Choosing among the T1 and T2′ conditions: GeF⁺ at 2.95 Å (singlet), in 6-31G

GeF⁺, with its nuclei 2.95 Å apart along z. We keep 10 electrons in 21 localized RHF/6-31G orbitals, and freeze 30 core electrons. Filled in Hartree–Fock: 1 = s(Ge), 2 = σ(Ge–F), 3 = s(F), 4 = px(F), 5 = py(F). Empty: 6 = px(Ge), 7 = py(Ge), 8 = σ*(Ge–F). Outer (empty, and beyond the valence shells): 9–17 = s, px, py, pz, dxy, dyz, dz², dxz, dx²−y² on Ge; 18–21 = s, px, py, pz on F.

H is the Hamiltonian in these orbitals, defined by its integrals rounded to doubles, and E₀ is its lowest singlet energy, in this finite basis and not the continuum. Energies are in millihartree, measured from the Hartree–Fock energy, rounded to −2173.96931 hartree. Hartree–Fock means the solution that our iterations reach, which need not be the lowest. Bounds are proved, rounding errors included, and other numbers are only computed. The bounds are rounded outwards, and the windows between them come from the printed numbers. A solve can stop short of its optimum, usually by under 0.1 millihartree, so two solves of the same program can differ slightly.

A lower bound L comes from a semidefinite program that writes H − L as a sum of squares, plus terms that vanish at this electron number and spin. The P, Q and G conditions supply the squares O†O in which O is a sum of terms a_p a_q (P), of terms a†_p a†_q (Q), or of terms a†_p a_q and a constant (G). The T2′ condition supplies (C + u)†(C + u) + (C + v)(C + v)†, whose three-body parts cancel. Here C is a sum of cubic terms a†_p a_q a_r, and u and v are sums of single annihilators. The T1 condition supplies C†C + CC† with C a sum of terms a_p a_q a_r. For a singlet, T1 and T2′ each split by the spin of C, into a doublet and a quartet part. The quartet part of T2′ has no u or v, so it is plain T2. The dual program minimizes the energy over one- and two-electron density matrices that give the vanishing terms a zero mean and no allowed square a negative one. No real state need have these relaxed density matrices. A square's mean is a quadratic form in its coefficients, so each condition says that this form's matrix has no negative eigenvalue. To write it, we normal-order the terms with respect to Hartree–Fock, and count distinct products of spin-orbital operators as orthonormal.

An upper bound comes from a trial state, for which we try two or more choices of orbitals and starting point, suggested by a rough solve with the whole T2′ doublet, and keep the most promising. Apart from the bound, we compute the state's second-order perturbation correction, from a random sample of its terms if there are too many to sum.

A selected-CI trial state of about 500,000 determinants in atom-centred orbitals gives E₀ ≤ −245.3, and second-order perturbation theory would lower its energy by less than 0.01. P and G alone give E₀ ≥ −347.5, so the window between the bounds is 102.2 wide.

P, Q, G and the whole T2′ doublet give E₀ ≥ −252.6, a window of 7.3. With all of T1 and the T2 quartet as well, E₀ ≥ −249.6, a window of 4.3.

In full, the cubic conditions have 3080 rows (T1 doublet), 1330 rows (T1 quartet), 9261 rows (T2′ doublet) and 4410 rows (T2 quartet), one for each independent cubic term. We now start again without them, and add only some at a time, chosen by where their three orbital indices lie. Each round tries several additions, and keeps the one that gains most per new row. We stop after nine rounds, or sooner if we have fewer than four additions to try, or if what is left to gain is under 3% of the rise from our first bound to the whole T2′ doublet's. The sets of orbitals are these.
set | what it holds | orbitals
occupied | the filled orbitals | 1–5
empty | the empty orbitals | 6–21
valence | the valence orbitals | 1–8
correlated | the orbitals whose occupation changes most in the trial state | 1, 2, 4–8

Before trying a change, we find the lowest and the fifth-lowest eigenvalue of the enlarged matrix at the present relaxed density matrices, in thousandths. A negative eigenvalue is a violation, and any above −0.05 is shown as 0.

For each cubic condition we consider all its rows, those with a repeated index, and those with at least one, two or three indices in each set. A round's candidates are the ones that would add at least 20 rows and at least 25% to our cubic rows, with only one of each size for each condition. If there are more than nine, we make a quick estimate of the lowest eigenvalue with each, and try the six with the lowest ratio of that to √(new rows), and three others at random. We also try Q in every round until we add it.

Round 1. We try Q and 9 of the 54 candidates.
addition | new rows | lowest eigenvalue | fifth
(a) Q, in full | 441 | −333.5 | −3.2
(b) T1 doublet, all three indices in the valence set | 168 | −251.7 | −8.4
(c) T1 doublet, all three indices in the correlated set | 112 | −230.3 | −7.8
(d) T1 doublet, at least one index in the correlated set | 2170 | −308.0 | −308.0
(e) T2′ doublet, all three indices in the occupied set | 125 | −292.4 | −232.2
(f) T2′ doublet, at least two indices in the empty set | 7936 | −43.4 | −2.6
(g) T2′ doublet, all three indices in the valence set | 512 | −366.1 | −302.5
(h) T2′ doublet, all three indices in the correlated set | 343 | −345.0 | −93.7
(i) T2 quartet, all three indices in the occupied set | 50 | −107.1 | −5.1
(j) T2 quartet, in full | 4410 | −142.6 | −59.5
Gains (here and below, from the unrounded bounds), largest first: (a) 67.7, (g) 56.9, (d) 53.0, (j) 35.3, (e) 34.6, (h) 34.3, (b) 26.4, (c) 21.8, (i) 9.7, (f) 8.7.
We add (e), which gives E₀ ≥ −312.9, a window of 67.6.

Round 2, with 125 rows of T2′ doublet. We try Q and 9 of the 52 candidates.
addition | new rows | lowest eigenvalue | fifth
(a) Q, in full | 441 | −127.0 | −6.2
(b) T1 doublet, all three indices in the valence set | 168 | −51.9 | −6.0
(c) T1 doublet, at least two indices in the valence set | 1000 | −115.6 | −112.9
(d) T1 doublet, all three indices in the correlated set | 112 | −41.5 | −5.8
(e) T1 doublet, at least two indices in the correlated set | 798 | −100.7 | −97.8
(f) T1 quartet, at least two indices in the empty set | 1160 | −5.1 | −3.3
(g) T2′ doublet, all three indices in the valence set | 387 | −130.7 | −87.4
(h) T2′ doublet, all three indices in the correlated set | 279 | −113.5 | −70.6
(i) T2 quartet, at least two indices in the occupied set | 610 | −27.3 | −11.2
(j) T2 quartet, all three indices in the correlated set | 147 | −30.4 | −20.7
Gains, largest first: (a) 33.2, (c) 30.0, (g) 22.3, (e) 15.6, (h) 14.7, (b) 2.8, (i) 2.5, (d) 1.4, (j) 1.1, (f) 0.39.
We add (a), which gives E₀ ≥ −279.7, a window of 34.4.

Round 3, with 125 rows of T2′ doublet and 441 rows of Q. We try 9 of the 52 candidates.
addition | new rows | lowest eigenvalue | fifth
(a) T1 quartet, at least one index in the occupied set | 770 | −4.3 | −1.7
(b) T2′ doublet, all three indices in the valence set | 387 | −18.5 | −9.9
(c) T2′ doublet, at least two indices in the valence set | 2883 | −28.8 | −13.2
(d) T2′ doublet, all three indices in the correlated set | 279 | −17.5 | −9.1
(e) T2′ doublet, at least two indices in the correlated set | 2289 | −28.4 | −13.0
(f) T2 quartet, all three indices in the empty set | 1920 | 0 | 0
(g) T2 quartet, at least one index in the empty set | 4360 | −8.8 | −3.8
(h) T2 quartet, all three indices in the valence set | 224 | −8.5 | −3.0
(i) T2 quartet, all three indices in the correlated set | 147 | −8.0 | −1.5
Gains, largest first: (c) 20.6, (g) 6.7, (e) 6.1, (a) 1.8, (b) 1.8, (d) 1.6, (h) 0.89, (i) 0.70, (f) 0.00.
We add (c), which gives E₀ ≥ −259.2, a window of 13.9.

Round 4, with 3008 rows of T2′ doublet and 441 rows of Q. We try 9 of the 30 candidates.
addition | new rows | lowest eigenvalue | fifth
(a) T1 doublet, at least one index in the occupied set | 1720 | −2.9 | −2.3
(b) T1 doublet, at least two indices in the valence set | 1000 | −2.7 | −2.2
(c) T1 doublet, at least two indices in the correlated set | 798 | −2.7 | −2.1
(d) T2′ doublet, at least one index in the occupied set | 2535 | −3.5 | −1.5
(e) T2′ doublet, all three indices in the empty set | 3718 | −1.7 | −0.8
(f) T2′ doublet, at least one index in the valence set | 4056 | −3.8 | −1.5
(g) T2′ doublet, at least one index in the correlated set | 3549 | −3.8 | −1.0
(h) T2′ doublet, a repeated index | 793 | −3.4 | −0.7
(i) T2 quartet, at least two indices in the empty set | 3800 | −2.1 | −1.2
Gains, largest first: (f) 6.2, (g) 5.5, (d) 5.2, (h) 3.1, (a) 2.8, (b) 2.7, (e) 2.3, (c) 1.7, (i) 0.70.
We add (h), which gives E₀ ≥ −256.1, a window of 10.8.

Round 5, with 3801 rows of T2′ doublet and 441 rows of Q. We try 9 of the 27 candidates.
addition | new rows | lowest eigenvalue | fifth
(a) T1 doublet, at least one index in the occupied set | 1720 | −2.7 | −2.4
(b) T1 doublet, at least two indices in the valence set | 1000 | −2.5 | −2.3
(c) T1 doublet, at least one index in the valence set | 2352 | −3.0 | −2.5
(d) T1 doublet, at least one index in the correlated set | 2170 | −3.0 | −2.5
(e) T1 quartet, at least one index in the valence set | 1044 | −0.9 | −0.8
(f) T2′ doublet, at least one index in the occupied set | 2340 | −1.9 | −0.9
(g) T2′ doublet, at least one index in the correlated set | 3276 | −2.0 | −0.7
(h) T2 quartet, at least two indices in the valence set | 1420 | −2.3 | −1.1
(i) T2 quartet, at least two indices in the correlated set | 1127 | −2.2 | −1.1
Gains, largest first: (c) 3.5, (d) 3.3, (g) 3.2, (a) 2.7, (f) 2.7, (b) 2.5, (h) 1.6, (i) 0.82, (e) 0.42.
We add (b), which gives E₀ ≥ −253.6, a window of 8.3.

Round 6, with 3801 rows of T2′ doublet, 441 rows of Q and 1000 rows of T1 doublet. We try 9 of the 18 candidates.
addition | new rows | lowest eigenvalue | fifth
(a) T1 doublet, at least one index in the valence set | 1352 | −1.1 | −0.7
(b) T1 quartet, at least one index in the empty set | 1320 | −1.1 | −0.7
(c) T1 quartet, in full | 1330 | −1.1 | −0.7
(d) T2′ doublet, at least one index in the occupied set | 2340 | −1.7 | −0.7
(e) T2′ doublet, at least one index in the valence set | 3744 | −1.9 | −0.8
(f) T2′ doublet, at least one index in the correlated set | 3276 | −1.8 | −0.6
(g) T2 quartet, at least one index in the occupied set | 2490 | −0.7 | −0.3
(h) T2 quartet, at least two indices in the empty set | 3800 | −0.4 | −0.2
(i) T2 quartet, at least one index in the empty set | 4360 | −0.7 | −0.5
Gains, largest first: (e) 2.6, (f) 2.4, (d) 2.1, (a) 0.93, (g) 0.42, (b) 0.24, (c) 0.23, (i) 0.04, (h) 0.03.
We add (d), which gives E₀ ≥ −251.5, a window of 6.2.